A particle in a polyomino of 13 squares

A B C · ·
D E F G H
I J K L M

A to M are unit squares. Bound the lowest eigenvalue λ of the continuum −∇² in the lettered region, with ψ = 0 on its walls. How much does λ rise when one square is removed?

Bounds, including those on each rise, are rounded outwards (lower ones down, upper ones up). Gaps and rises come from the printed bounds.

Enlarging the region lowers λ, so the enclosing 5×3 box gives λ ≥ π²(1/25 + 1/9) ≥ 1.491. Rounding it into a disc of the same area 13 also lowers it (Faber–Krahn), so λ ≥ 2.4048²π/13 ≥ 1.397. Along a wall-to-wall chord of length ℓ, the kinetic energy is at least π²/ℓ² per unit probability. Summed over the axis-parallel chords through a point, 1/ℓ² is 1/25 + 1/9 = 34/225 in D, E, F, I, J and K; 1/9 + 1/9 = 2/9 in A, B and C; 1/25 + 1/4 = 29/100 in G, H, L and M. So λ ≥ 34π²/225 ≥ 1.491.

The inscribed 3×3 rectangle ABCDEFIJK gives λ ≤ 2π²/9 ≤ 2.194. A better trial state mixes the normalized ground states of two rectangles, each extended by zero: u₁ on ABCDEFIJK (3×3, level 2.194) and u₂ on DEFGHIJKLM (5×2, level 2.863). Where they overlap, (∫uᵢuⱼ, ∫∇uᵢ·∇uⱼ) is (0.593, 0.886) for u₁u₂. These are rounded to the safe side, and ψ = 5u₁ + 2u₂ has ∫ψ² ≥ 40.86 and ∫|∇ψ|² ≤ 84.022, so λ ≤ 2.057.

Hersch's method gives each shared edge its own number p, and adds p∫ψ² over that edge to the energy on one side and −p∫ψ² on the other, which changes nothing in total. Each square then separates into intervals with these Robin coefficients at their ends (∞ at walls), and λ is at least the lowest square's level. The table gives each interval's two coefficients and its ground state, with rounded constants and coordinates measured within the square, and adds up the exact levels, each rounded down.

square | x ends: ground state | y ends: ground state | level ≥
A | (∞, −0.73): sin(0.876x) | (−0.61, ∞): sin(1.04(1−y)) | 0.767 + 1.082 = 1.849
B | (0.73, 0.21): cos(0.906x − 0.68) | (−0.63, ∞): sin(1.02(1−y)) | 0.820 + 1.031 = 1.851
C | (−0.21, ∞): sin(1.42(1−x)) | (−1.06, ∞): sinh(0.427(1−y)) | 2.028 − 0.183 = 1.845
D | (∞, −0.73): sin(0.876x) | (0.6, 0.61): cos(1.05y − 0.52) | 0.767 + 1.097 = 1.864
E | (0.73, 0.16): cos(0.876x − 0.69) | (0.56, 0.63): cos(1.04y − 0.49) | 0.766 + 1.079 = 1.845
F | (−0.16, 1.08): cos(0.753x + 0.21) | (0.46, 1.06): cos(1.14y − 0.38) | 0.566 + 1.289 = 1.855
G | (−1.08, 1.16): sinh(1.07(1−x) + 1.6) | (0.29, ∞): sin(1.74(1−y)) | −1.145 + 3.014 = 1.869
H | (−1.16, ∞): sinh(0.704(1−x)) | (−0.06, ∞): sin(1.53(1−y)) | −0.496 + 2.345 = 1.849
I | (∞, −0.74): sin(0.861x) | (∞, −0.6): sin(1.05y) | 0.740 + 1.108 = 1.848
J | (0.74, 0.06): cos(0.812x − 0.74) | (∞, −0.56): sin(1.10y) | 0.660 + 1.209 = 1.869
K | (−0.06, 0.55): cos(0.626x + 0.096) | (∞, −0.46): sin(1.21y) | 0.391 + 1.455 = 1.846
L | (−0.55, 1.23): sin(0.0534(1−x) + 0.043) | (∞, −0.29): sin(1.36y) | 0.002 + 1.851 = 1.853
M | (−1.23, ∞): sinh(0.850(1−x)) | (∞, 0.06): sin(1.61y) | −0.723 + 2.585 = 1.862

Hence λ ≥ 1.845, set by C and E. Subdividing tightens this. Each row below uses the optimal p on its grid for the lower bound, and Rayleigh–Ritz with piecewise biquadratic functions for the upper one. Graded parts grow as 1:3:5:… from both ends.

parts per side | numbers p | functions | lower | upper | gap/upper | time
1 | 18 | 37 | 1.854 | 1.920 | 3.4% | 8 ms
2 equal | 88 | 177 | 1.879 | 1.912 | 1.7% | 20 ms
4 equal | 384 | 769 | 1.894 | 1.909 | 0.79% | 50 ms
8 equal | 1600 | 3201 | 1.9017 | 1.9080 | 0.33% | 0.2 s
8 graded | 1600 | 3201 | 1.9040 | 1.9075 | 0.18% | 0.2 s
16 graded | 6528 | 13057 | 1.90641 | 1.90738 | 0.051% | 1.1 s

The certificate's 1.845 closes 85% of the gap between the chords' 1.491 and the upper bound 1.90738.

Removing a square can only raise λ. The same method encloses the new level, here for seven of the squares, favouring the well-occupied ones, beside the (uncertified) probability that each held before. Rises are measured from [1.90641, 1.90738].

removed | probability | lower | upper | rise
D | 7.5% | 2.483 | 2.488 | 30% to 31%
E | 29% | 3.405 | 3.409 | 78% to 79%
F | 20% | 3.404 | 3.409 | 78% to 79%
G | 3.5% | 2.170 | 2.172 | 13% to 14%
I | 2.5% | 2.230 | 2.236 | 16% to 18%
J | 10% | 2.957 | 2.967 | 55% to 56%
K | 8.8% | 2.690 | 2.696 | 41% to 42%